Which types of cubic operator raise the lower bound

Example 1: the cation C₂H₂N⁺ (SMILES [C+]#CN), in 6-31G

The cation C₂H₂N⁺ (SMILES [C+]#CN, with its heavy atoms numbered from the left). Its nuclei are fixed at these points, in Å:
C1 1.411 −0.152 0
C2 0.241 0.27 0
N −0.989 −0.044 0
H4 −1.496 −0.198 0.882
H5 −1.496 −0.198 −0.882
We keep 14 electrons in 28 localized RHF/6-31G orbitals, and freeze 6 core electrons. Filled in Hartree–Fock: 1 = sp(C1), 2 = σ(C1–C2), 3 = πz(C1–C2), 4 = σ(C2–N), 5 = π(C2–N), 6 = σ(N–H4), 7 = σ(N–H5). Empty: 8 = p(C1), 9 = σ*(C1–C2), 10 = πz*(C1–C2), 11 = σ*(C2–N), 12 = π*(C2–N), 13 = σ*(N–H4), 14 = σ*(N–H5). Outer (empty, and beyond the valence shells): 15–18 = s, px, py, pz on C1; 19–22 = s, px, py, pz on C2; 23–26 = s, px, py, pz on N; 27 = s on H4; 28 = s on H5.

H is the Hamiltonian in these orbitals, defined by its integrals rounded to doubles, and E₀ is its lowest singlet energy, in this finite basis and not the continuum. Energies are in millihartree, measured from the Hartree–Fock energy, rounded to −130.78964 hartree. Hartree–Fock means the solution that our iterations reach, which need not be the lowest. Bounds are proved, rounding errors included, and other numbers are only computed. The bounds are rounded outwards, and the windows between them come from the printed numbers, as do percentages. A solve can stop short of its optimum, usually by under 0.1 millihartree, so two solves of the same program can differ slightly.

A lower bound L comes from a semidefinite program that writes H − L as a sum of squares, plus terms that vanish at this electron number and spin. The P, Q and G conditions supply the squares O†O in which O is a sum of terms a_p a_q (P), of terms a†_p a†_q (Q), or of terms a†_p a_q and a constant (G). The T2′ condition supplies (C + u)†(C + u) + (C + v)(C + v)†, whose three-body parts cancel. Here C is a sum of cubic terms a†_p a_q a_r, and u and v are sums of single annihilators. We use the doublet part of T2′, in which C has spin ½ and is a sum of terms E_pq a_r, where E_pq = a†_p↑ a_q↑ + a†_p↓ a_q↓. The dual program minimizes the energy over one- and two-electron density matrices that give the vanishing terms a zero mean and no allowed square a negative one. No real state need have these relaxed density matrices. A square's mean is a quadratic form in its coefficients, so each condition says that this form's matrix has no negative eigenvalue. To write it, we normal-order the terms with respect to Hartree–Fock, and count distinct products of spin-orbital operators as orthonormal.

An upper bound comes from a trial state, for which we try two or more choices of orbitals and starting point, suggested by a rough solve with T2′, and keep the most promising. Apart from the bound, we compute the state's second-order perturbation correction, from a random sample of its terms if there are too many to sum.

A selected-CI trial state of about 500,000 determinants in localized orbitals gives E₀ ≤ −303.5, and second-order perturbation theory would lower its energy by 4.7. P, Q and G give E₀ ≥ −417.4, so the window between the bounds is 113.9 wide.

The whole T2′ matrix has rows for 28³ = 21952 index triples pqr. It gives E₀ ≥ −314.8, a window of 11.3. We now build it up by type, with u and v ranging over all orbitals. We sort the orbitals into classes: c = 1, 5, 8, 12 (most correlated, with an occupation in the trial state more than 0.1 from Hartree–Fock's); f = 2–4, 6, 7 (other filled); e = 9–11, 13, 14 (other empty valence); o = 15–28 (outer). A pattern such as o†co stands for the terms a†_p a_q a_r with p in o, one of q and r in c and the other in o, and ∗ is any orbital. Each round tries adding each of several patterns, and keeps the one that gains most per new triple. We stop after 11 rounds, or sooner if we have 94% of the whole matrix's gain or fewer than three candidates.

Before trying a change, we find the lowest and the fifth-lowest eigenvalue of the enlarged T2′ matrix at the present relaxed density matrices, in thousandths. A negative eigenvalue is a violation, and any above −0.05 is shown as 0.

We consider the patterns with at most one ∗. A round's candidates are those that hold under 45% of all triples and would add something, counting as one any that would add the same triples. If that makes 20 or more, we cut them down to those that would add at least 10% to our triples, or at least 2% of all triples. If there are more than twelve candidates, we make a quick estimate of the lowest eigenvalue with each, and try the seven with the lowest ratio of that to (new triples)^0.6, and four others at random.

Round 1. We try 11 of the 66 candidates.
pattern | new triples | lowest eigenvalue | fifth
c†cc | 64 | −10.6 | −1.3
c†c∗ | 832 | −23.5 | −14.3
c†fe | 200 | −8.1 | −2.0
c†f∗ | 1020 | −11.2 | −5.4
c†e∗ | 1020 | −10.2 | −3.4
e†cc | 80 | 0 | 0
e†e∗ | 1275 | −4.6 | −3.0
e†o∗ | 2940 | 0 | 0
o†ff | 350 | 0 | 0
∗†cc | 448 | −16.5 | −9.0
∗†fe | 1400 | −10.5 | −4.5
Gains (here and below, from the unrounded bounds), largest first: c†c∗ 3.6, ∗†fe 2.7, c†f∗ 1.7, ∗†cc 1.7, c†e∗ 1.1, e†e∗ 0.95, c†fe 0.46, c†cc 0.23, e†cc 0.00, e†o∗ 0.00, o†ff 0.00.
We add c†c∗, which makes 832 triples and gives E₀ ≥ −413.9, a window of 110.4.

Round 2, with c†c∗. We try 11 of the 59 candidates.
pattern | new triples | lowest eigenvalue | fifth
c†fe | 200 | −6.7 | −4.1
f†ce | 200 | −15.3 | −1.7
f†fe | 250 | −12.1 | −4.6
f†ee | 125 | −10.6 | −1.2
e†cf | 200 | −12.1 | −2.2
e†ff | 125 | −18.3 | −4.1
e†ee | 125 | −15.3 | −2.5
o†cc | 224 | −1.5 | −0.5
o†f∗ | 3570 | −4.2 | −2.7
∗†cc | 384 | −14.7 | −6.6
∗†ff | 700 | −22.5 | −8.1
Gains, largest first: ∗†ff 19.8, e†ff 8.7, f†fe 6.7, o†f∗ 4.8, f†ee 4.3, e†ee 3.7, ∗†cc 3.5, e†cf 3.0, f†ce 2.5, c†fe 2.3, o†cc 0.37.
We add e†ff, which makes 957 triples and gives E₀ ≥ −405.1, a window of 101.6.

Round 3, with c†c∗ and e†ff. We try 11 of the 58 candidates.
pattern | new triples | lowest eigenvalue | fifth
c†ff | 100 | −6.1 | −1.2
c†ee | 100 | −6.7 | −0.7
f†ce | 200 | −11.8 | −1.4
e†cf | 200 | −10.9 | −2.6
e†ce | 200 | −5.0 | −2.0
e†c∗ | 1040 | −26.0 | −5.3
e†ee | 125 | −8.9 | −1.6
e†eo | 700 | −1.6 | −0.5
o†e∗ | 3570 | −4.5 | −2.9
∗†cc | 384 | −22.0 | −6.1
∗†eo | 3920 | −4.8 | −2.9
Gains, largest first: e†c∗ 10.3, o†e∗ 8.0, ∗†cc 6.2, ∗†eo 5.5, e†cf 4.6, f†ce 2.5, e†ee 2.3, c†ff 2.0, e†ce 2.0, e†eo 0.94, c†ee 0.79.
We add e†cf, which makes 1157 triples and gives E₀ ≥ −400.5, a window of 97.0.

Round 4, with c†c∗, e†ff and e†cf. We try 11 of the 55 candidates.
pattern | new triples | lowest eigenvalue | fifth
c†fe | 200 | −7.5 | −3.7
f†cf | 200 | −8.1 | −3.1
f†ce | 200 | −8.3 | −0.8
f†ff | 125 | −6.1 | −2.6
f†f∗ | 1275 | −12.0 | −8.3
e†c∗ | 840 | −23.0 | −3.0
e†ee | 125 | −9.1 | −1.6
e†o∗ | 2940 | −3.6 | −2.1
o†ff | 350 | −3.8 | −1.8
o†e∗ | 3570 | −4.9 | −3.4
∗†cc | 384 | −24.4 | −6.3
Gains, largest first: f†f∗ 13.5, o†e∗ 9.6, ∗†cc 8.1, o†ff 5.9, e†c∗ 5.7, e†o∗ 3.6, f†ff 3.4, e†ee 2.5, c†fe 2.4, f†cf 2.4, f†ce 1.7.
We add f†ff, which makes 1282 triples and gives E₀ ≥ −397.1, a window of 93.6.

Round 5, with c†c∗, e†ff, e†cf and f†ff. We try 11 of the 52 candidates.
pattern | new triples | lowest eigenvalue | fifth
c†fe | 200 | −9.2 | −3.1
f†ce | 200 | −7.9 | −0.7
f†co | 560 | −1.3 | −0.4
f†c∗ | 1040 | −16.8 | −7.6
f†fe | 250 | −8.5 | −2.3
e†c∗ | 840 | −23.1 | −3.4
e†fe | 250 | −8.5 | −3.5
e†eo | 700 | −1.4 | −0.5
e†o∗ | 2940 | −3.6 | −3.0
o†fo | 1960 | −2.4 | −2.0
∗†cc | 384 | −24.5 | −5.9
Gains, largest first: ∗†cc 9.1, f†c∗ 8.5, e†c∗ 6.7, e†o∗ 5.8, f†fe 5.7, e†fe 5.7, o†fo 3.9, c†fe 2.6, f†ce 2.2, e†eo 1.1, f†co 0.88.
We add ∗†cc, which makes 1666 triples and gives E₀ ≥ −388.1, a window of 84.6.

Round 6, with c†c∗, e†ff, e†cf, f†ff and ∗†cc. We try 11 of the 50 candidates.
pattern | new triples | lowest eigenvalue | fifth
c†fe | 200 | −4.9 | −1.8
f†cf | 200 | −5.4 | −1.9
f†ce | 200 | −6.8 | −0.7
f†c∗ | 960 | −13.7 | −4.1
f†fe | 250 | −10.3 | −2.5
f†f∗ | 1150 | −13.7 | −4.2
e†fe | 250 | −7.3 | −3.4
e†oo | 980 | −0.2 | −0.1
o†ff | 350 | −3.8 | −1.8
o†ee | 350 | −1.8 | −1.2
∗†fo | 3920 | −4.5 | −3.4
Gains, largest first: f†f∗ 12.0, ∗†fo 10.8, o†ff 7.3, e†fe 6.8, f†fe 6.6, f†c∗ 6.4, f†cf 2.4, f†ce 2.4, o†ee 2.4, c†fe 2.3, e†oo 0.34.
We add e†fe, which makes 1916 triples and gives E₀ ≥ −381.3, a window of 77.8.

Round 7, with c†c∗, e†ff, e†cf, f†ff, ∗†cc and e†fe. We try 11 of the 48 candidates.
pattern | new triples | lowest eigenvalue | fifth
c†fe | 200 | −7.7 | −1.4
c†e∗ | 860 | −9.8 | −2.0
f†cf | 200 | −5.0 | −1.7
f†ce | 200 | −6.6 | −1.0
f†c∗ | 960 | −12.6 | −4.7
f†fe | 250 | −7.1 | −1.4
f†f∗ | 1150 | −11.4 | −3.9
e†e∗ | 1025 | −6.0 | −2.0
o†ce | 560 | −2.1 | −1.1
o†f∗ | 3570 | −6.7 | −4.2
∗†cf | 760 | −6.4 | −2.9
Gains, largest first: o†f∗ 29.6, f†f∗ 10.5, ∗†cf 9.2, f†c∗ 7.5, f†fe 5.2, c†e∗ 4.8, e†e∗ 3.5, f†ce 2.8, f†cf 2.5, o†ce 2.5, c†fe 2.1.
We add f†fe, which makes 2166 triples and gives E₀ ≥ −376.1, a window of 72.6.

Round 8, with c†c∗, e†ff, e†cf, f†ff, ∗†cc, e†fe and f†fe. We try 11 of the 43 candidates.
pattern | new triples | lowest eigenvalue | fifth
c†fo | 560 | −1.5 | −0.7
c†eo | 560 | −1.3 | −0.2
c†e∗ | 860 | −6.4 | −1.3
f†c∗ | 960 | −14.0 | −3.5
f†f∗ | 900 | −7.4 | −2.1
f†e∗ | 1025 | −9.1 | −3.5
e†eo | 700 | −0.7 | −0.4
o†oo | 2744 | −1.4 | −0.9
∗†cf | 760 | −7.5 | −2.6
∗†ce | 960 | −7.3 | −3.1
∗†ff | 450 | −4.3 | −2.4
Gains, largest first: ∗†ff 10.7, f†e∗ 9.2, ∗†cf 9.0, f†c∗ 7.2, ∗†ce 6.1, f†f∗ 5.3, o†oo 4.8, c†e∗ 4.3, c†fo 2.2, c†eo 1.6, e†eo 1.1.
We add ∗†ff, which makes 2616 triples and gives E₀ ≥ −365.4, a window of 61.9.

Round 9, with c†c∗, e†ff, e†cf, f†ff, ∗†cc, e†fe, f†fe and ∗†ff. We try 11 of the 41 candidates.
pattern | new triples | lowest eigenvalue | fifth
c†f∗ | 760 | −4.8 | −1.4
c†e∗ | 860 | −6.2 | −1.2
f†c∗ | 960 | −12.3 | −3.4
f†f∗ | 900 | −6.3 | −1.7
f†e∗ | 1025 | −8.0 | −2.2
e†e∗ | 1025 | −2.9 | −1.4
e†oo | 980 | −0.3 | −0.2
o†ee | 350 | −0.9 | −0.4
∗†cf | 760 | −6.5 | −3.0
∗†ce | 960 | −6.7 | −2.2
∗†oo | 5488 | −4.0 | −1.8
Gains, largest first: ∗†cf 15.0, ∗†oo 8.5, f†e∗ 7.3, f†c∗ 6.0, ∗†ce 6.0, f†f∗ 4.6, c†e∗ 4.2, c†f∗ 3.7, e†e∗ 3.1, o†ee 0.90, e†oo 0.62.
We add ∗†cf, which makes 3376 triples and gives E₀ ≥ −350.4, a window of 46.9.

Round 10, with c†c∗, e†ff, e†cf, f†ff, ∗†cc, e†fe, f†fe, ∗†ff and ∗†cf. We try 11 of the 38 candidates.
pattern | new triples | lowest eigenvalue | fifth
c†e∗ | 860 | −2.9 | −1.0
c†o∗ | 1904 | −1.2 | −0.7
f†c∗ | 760 | −4.8 | −0.7
f†eo | 700 | −1.4 | −0.5
f†e∗ | 1025 | −5.4 | −1.9
e†co | 560 | −1.4 | −0.5
e†c∗ | 760 | −4.0 | −2.0
e†e∗ | 1025 | −4.3 | −2.1
o†e∗ | 3570 | −3.3 | −1.9
∗†ce | 960 | −7.5 | −2.7
∗†ee | 700 | −2.6 | −1.2
Gains, largest first: o†e∗ 9.2, f†e∗ 7.1, ∗†ce 6.5, ∗†ee 3.8, e†c∗ 3.7, e†e∗ 3.6, c†o∗ 3.5, c†e∗ 3.2, f†c∗ 3.1, f†eo 2.3, e†co 1.3.
We add f†e∗, which makes 4401 triples and gives E₀ ≥ −343.3, a window of 39.8.

Round 11, with c†c∗, e†ff, e†cf, f†ff, ∗†cc, e†fe, f†fe, ∗†ff, ∗†cf and f†e∗. We try 11 of the 34 candidates.
pattern | new triples | lowest eigenvalue | fifth
c†e∗ | 860 | −3.0 | −0.8
f†co | 560 | −1.5 | −0.4
e†co | 560 | −1.3 | −0.7
e†c∗ | 760 | −4.4 | −1.9
e†e∗ | 1025 | −4.7 | −1.8
o†ce | 560 | −1.7 | −0.8
o†f∗ | 2660 | −2.7 | −1.8
∗†ce | 760 | −4.3 | −2.1
∗†ee | 575 | −2.1 | −0.6
∗†eo | 3220 | −1.6 | −1.1
∗†oo | 5488 | −3.0 | −1.8
Gains, largest first: o†f∗ 9.4, ∗†oo 7.2, ∗†ce 4.4, e†c∗ 3.9, c†e∗ 3.6, ∗†eo 3.5, e†e∗ 3.4, o†ce 2.4, f†co 1.7, ∗†ee 1.7, e†co 1.4.
We add ∗†ce, which makes 5161 triples and gives E₀ ≥ −338.9, a window of 35.4.

So 24% of the triples gain 78.5 of the possible 102.6, or 77%.

Example 2: diazirine with its N2–N3 bond stretched to 1.80 Å, in 6-31G

The definitions and methods carry over from above, with every symbol now referring to this example.

Diazirine (CH₂N₂, SMILES C1N=N1, with its heavy atoms numbered from the left), with its N2–N3 bond stretched from 1.22 to 1.80 Å. Its nuclei are fixed at these points, in Å:
C 0 0 0.629
N2 0 0.899 −0.453
N3 0 −0.899 −0.453
H4 0.893 0 1.281
H5 −0.893 0 1.281
We keep 16 electrons in 28 localized RHF/6-31G orbitals, and freeze 6 core electrons. Filled in Hartree–Fock: 1 = σ(C–N2), 2 = σ(C–N3), 3 = σ(C–H4), 4 = σ(C–H5), 5 = sp(N2), 6 = σ(N2–N3), 7 = πx(N2–N3), 8 = sp(N3). Empty: 9 = σ*(C–N2), 10 = σ*(C–N3), 11 = σ*(C–H4), 12 = σ*(C–H5), 13 = σ*(N2–N3), 14 = πx*(N2–N3). Outer (empty, and beyond the valence shells): 15–18 = s, px, py, pz on C; 19–22 = s, px, py, pz on N2; 23–26 = s, px, py, pz on N3; 27 = s on H4; 28 = s on H5.

Energies are in millihartree, measured from the Hartree–Fock energy, rounded to −147.53214 hartree.

A selected-CI trial state of about 1 million determinants in natural orbitals gives E₀ ≤ −456.4, and second-order perturbation theory would lower its energy by 6.3. P, Q and G give E₀ ≥ −589.1, so the window between the bounds is 132.7 wide.

The whole T2′ matrix has rows for 28³ = 21952 index triples pqr. It gives E₀ ≥ −470.0, a window of 13.6. We now build it up by type, with u and v ranging over all orbitals. We sort the orbitals into classes: c = 7, 14 (most correlated, with an occupation in the trial state more than 0.3 from Hartree–Fock's); f = 1–6, 8 (other filled); e = 9–13, 15–28 (other empty). A pattern such as e†ce stands for the terms a†_p a_q a_r with p in e, one of q and r in c and the other in e. Each round tries adding each of several patterns, and keeps the one that gains most.

We consider the patterns with a class for every index. If there are more than twelve candidates, we make a quick estimate of the lowest eigenvalue with each, and try the seven with the lowest estimates, and four others at random.

Round 1. We try 11 of the 18 candidates.
pattern | new triples | lowest eigenvalue | fifth
c†cc | 8 | 0 | 0
c†fe | 532 | −6.4 | −1.2
f†cc | 28 | 0 | 0
f†ff | 343 | −3.1 | −0.8
f†fe | 1862 | −9.7 | −6.2
f†ee | 2527 | −17.0 | 0
e†cf | 532 | −3.1 | 0
e†ce | 1444 | −1.1 | 0
e†ff | 931 | −13.7 | −1.5
e†fe | 5054 | −10.6 | −6.5
e†ee | 6859 | −3.3 | −2.0
Gains (here and below, from the unrounded bounds), largest first: e†fe 12.4, f†ee 7.4, e†ff 6.3, f†fe 5.2, e†ee 0.79, e†cf 0.56, c†fe 0.14, f†ff 0.05, c†cc 0.00, f†cc 0.00, e†ce 0.00.
We add e†fe, which makes 5054 triples and gives E₀ ≥ −576.8, a window of 120.4.

Round 2, with e†fe. We try 11 of the 17 candidates.
pattern | new triples | lowest eigenvalue | fifth
c†cc | 8 | −2.9 | 0
c†ff | 98 | −0.7 | −0.1
c†fe | 532 | −9.8 | −2.7
c†ee | 722 | −1.2 | −0.7
f†ce | 532 | −9.7 | −3.3
f†ff | 343 | −8.2 | −5.9
f†fe | 1862 | −7.3 | −5.3
f†ee | 2527 | −16.3 | −7.0
e†cf | 532 | −5.3 | −0.8
e†ce | 1444 | −8.4 | −2.4
e†ff | 931 | −14.0 | −3.5
Gains, largest first: f†ee 15.3, e†ff 10.0, f†fe 7.8, f†ff 7.1, f†ce 4.5, e†ce 3.4, e†cf 2.2, c†fe 2.0, c†ee 1.2, c†cc 0.33, c†ff 0.18.
We add f†ee, which makes 7581 triples and gives E₀ ≥ −561.5, a window of 105.1.

Round 3, with e†fe and f†ee. We try 11 of the 16 candidates.
pattern | new triples | lowest eigenvalue | fifth
c†cc | 8 | −3.6 | 0
c†cf | 56 | −7.4 | −1.6
c†ce | 152 | −14.6 | −1.0
c†fe | 532 | −11.5 | −2.1
f†cc | 28 | −8.4 | −1.0
f†ce | 532 | −12.1 | −2.3
f†ff | 343 | −10.1 | −7.2
f†fe | 1862 | −9.4 | −5.5
e†cc | 76 | −1.5 | −0.3
e†ce | 1444 | −9.3 | −1.7
e†ff | 931 | −7.9 | −2.4
Gains, largest first: f†fe 9.7, f†ff 8.2, e†ff 6.7, f†ce 6.1, c†ce 5.2, e†ce 4.0, c†cf 3.9, f†cc 2.6, c†fe 2.4, e†cc 0.58, c†cc 0.38.
We add f†fe, which makes 9443 triples and gives E₀ ≥ −551.8, a window of 95.4.

Round 4, with e†fe, f†ee and f†fe. We try 11 of the 15 candidates.
pattern | new triples | lowest eigenvalue | fifth
c†cc | 8 | −4.2 | 0
c†cf | 56 | −7.9 | −2.9
c†ce | 152 | −13.1 | −2.3
c†fe | 532 | −12.3 | −2.0
c†ee | 722 | −1.9 | −1.3
f†cc | 28 | −8.4 | −2.1
f†ce | 532 | −9.5 | −2.5
f†ff | 343 | −10.4 | −7.2
e†cc | 76 | −1.0 | −0.4
e†ce | 1444 | −8.0 | −1.8
e†ee | 6859 | −4.1 | −2.6
Gains, largest first: e†ee 10.8, f†ff 9.1, f†ce 6.1, c†cf 5.9, c†ce 5.8, e†ce 5.0, f†cc 3.2, c†fe 3.0, c†ee 3.0, e†cc 0.77, c†cc 0.42.
We add e†ee, which makes 16302 triples and gives E₀ ≥ −541.0, a window of 84.6.

Round 5, with e†fe, f†ee, f†fe and e†ee. We try 11 of the 14 candidates.
pattern | new triples | lowest eigenvalue | fifth
c†cf | 56 | −9.1 | −2.4
c†ce | 152 | −11.4 | −1.5
c†ff | 98 | −3.2 | −0.5
c†fe | 532 | −13.2 | −2.2
c†ee | 722 | −1.6 | −1.1
f†cc | 28 | −7.4 | −1.8
f†ce | 532 | −9.0 | −2.3
f†ff | 343 | −7.6 | −5.2
e†cf | 532 | −6.7 | −1.3
e†ce | 1444 | −9.0 | −1.6
e†ff | 931 | −5.1 | −1.8
Gains, largest first: e†ff 10.6, f†ff 7.7, c†cf 6.5, e†cf 6.5, f†ce 6.4, e†ce 5.9, c†ce 5.6, c†fe 4.4, c†ee 3.7, f†cc 3.2, c†ff 1.8.
We add e†ff, which makes 17233 triples and gives E₀ ≥ −530.3, a window of 73.9.

Round 6, with e†fe, f†ee, f†fe, e†ee and e†ff. We try 11 of the 13 candidates.
pattern | new triples | lowest eigenvalue | fifth
c†cc | 8 | −6.4 | 0
c†cf | 56 | −12.3 | −2.9
c†ce | 152 | −14.4 | −1.6
c†ff | 98 | −3.5 | −0.7
c†fe | 532 | −13.8 | −2.0
c†ee | 722 | −1.3 | −0.8
f†ce | 532 | −8.7 | −1.3
f†ff | 343 | −5.9 | −4.0
e†cc | 76 | −3.1 | −0.6
e†cf | 532 | −7.9 | −2.3
e†ce | 1444 | −10.4 | −1.8
Gains, largest first: e†cf 11.6, c†cf 7.7, f†ff 7.6, f†ce 6.2, e†ce 5.9, c†ce 5.5, c†fe 4.1, c†ee 3.1, c†ff 2.9, e†cc 1.1, c†cc 0.87.
We add e†cf, which makes 17765 triples and gives E₀ ≥ −518.7, a window of 62.3.

Round 7, with e†fe, f†ee, f†fe, e†ee, e†ff and e†cf.
pattern | new triples | lowest eigenvalue | fifth
c†cc | 8 | −4.7 | 0
c†cf | 56 | −14.0 | −3.3
c†ce | 152 | −14.1 | −1.7
c†ff | 98 | −3.6 | −1.1
c†fe | 532 | −12.1 | −2.2
c†ee | 722 | −0.5 | −0.1
f†cc | 28 | −5.2 | −1.0
f†cf | 196 | −17.9 | −4.1
f†ce | 532 | −6.5 | −0.7
f†ff | 343 | −5.9 | −3.7
e†cc | 76 | −1.3 | −0.5
e†ce | 1444 | −17.8 | −1.7
Gains, largest first: c†cf 9.9, f†ff 8.7, e†ce 6.2, f†cf 5.7, c†ce 5.6, c†ff 5.1, f†ce 4.8, c†fe 4.4, f†cc 2.7, e†cc 1.6, c†ee 1.3, c†cc 0.84.
We add c†cf, which makes 17821 triples and gives E₀ ≥ −508.8, a window of 52.4.

Round 8, with e†fe, f†ee, f†fe, e†ee, e†ff, e†cf and c†cf.
pattern | new triples | lowest eigenvalue | fifth
c†cc | 8 | −8.5 | 0
c†ce | 152 | −10.5 | −1.3
c†ff | 98 | −4.5 | −1.4
c†fe | 532 | −3.3 | −2.0
c†ee | 722 | −0.5 | −0.2
f†cc | 28 | −4.4 | −1.4
f†cf | 196 | −9.7 | −2.5
f†ce | 532 | −6.7 | −0.6
f†ff | 343 | −6.0 | −3.3
e†cc | 76 | −0.9 | −0.4
e†ce | 1444 | −3.8 | −1.4
Gains, largest first: f†ff 8.2, e†ce 5.7, c†ff 5.6, f†cf 5.3, c†ce 4.2, f†ce 4.2, c†fe 4.0, f†cc 2.3, c†cc 1.6, c†ee 1.5, e†cc 1.4.
We add f†ff, which makes 18164 triples and gives E₀ ≥ −500.6, a window of 44.2.

Round 9, with e†fe, f†ee, f†fe, e†ee, e†ff, e†cf, c†cf and f†ff.
pattern | new triples | lowest eigenvalue | fifth
c†cc | 8 | −10.1 | 0
c†ce | 152 | −9.7 | −1.4
c†ff | 98 | −3.7 | −1.0
c†fe | 532 | −3.3 | −2.4
c†ee | 722 | −0.5 | −0.1
f†cc | 28 | −2.9 | −1.2
f†cf | 196 | −10.5 | −2.5
f†ce | 532 | −5.4 | −1.1
e†cc | 76 | −0.9 | −0.4
e†ce | 1444 | −4.0 | −1.4
Gains, largest first: e†ce 5.4, c†ff 4.7, f†cf 4.4, f†ce 4.3, c†ce 4.0, c†fe 4.0, c†cc 2.2, f†cc 1.5, c†ee 1.4, e†cc 1.3.
We add e†ce, which makes 19608 triples and gives E₀ ≥ −495.2, a window of 38.8.

Round 10, with e†fe, f†ee, f†fe, e†ee, e†ff, e†cf, c†cf, f†ff and e†ce.
pattern | new triples | lowest eigenvalue | fifth
c†cc | 8 | −14.0 | −1.8
c†ce | 152 | −9.0 | −1.2
c†ff | 98 | −3.5 | −0.9
c†fe | 532 | −3.5 | −1.4
c†ee | 722 | −0.7 | −0.2
f†cc | 28 | −3.6 | −1.4
f†cf | 196 | −9.7 | −2.7
f†ce | 532 | −4.9 | −1.5
e†cc | 76 | −2.4 | −0.3
Gains, largest first: f†cf 5.3, c†ce 4.4, c†ff 4.4, f†ce 4.0, c†fe 3.7, c†cc 2.5, f†cc 1.5, c†ee 1.3, e†cc 1.2.
We add f†cf, which makes 19804 triples and gives E₀ ≥ −490.0, a window of 33.6.

Round 11, with e†fe, f†ee, f†fe, e†ee, e†ff, e†cf, c†cf, f†ff, e†ce and f†cf.
pattern | new triples | lowest eigenvalue | fifth
c†cc | 8 | −16.5 | 0
c†ce | 152 | −5.1 | −0.9
c†ff | 98 | −2.6 | −0.7
c†fe | 532 | −2.4 | −0.8
c†ee | 722 | −0.5 | −0.1
f†cc | 28 | −5.0 | −1.3
f†ce | 532 | −5.2 | −1.2
e†cc | 76 | −4.5 | −0.5
Gains, largest first: f†ce 4.7, c†ff 4.3, c†ce 4.0, c†fe 2.7, c†cc 1.8, f†cc 1.4, c†ee 1.2, e†cc 1.2.
We add f†ce, which makes 20336 triples and gives E₀ ≥ −485.3, a window of 28.9.

So 93% of the triples gain 103.8 of the possible 119.1, or 87%.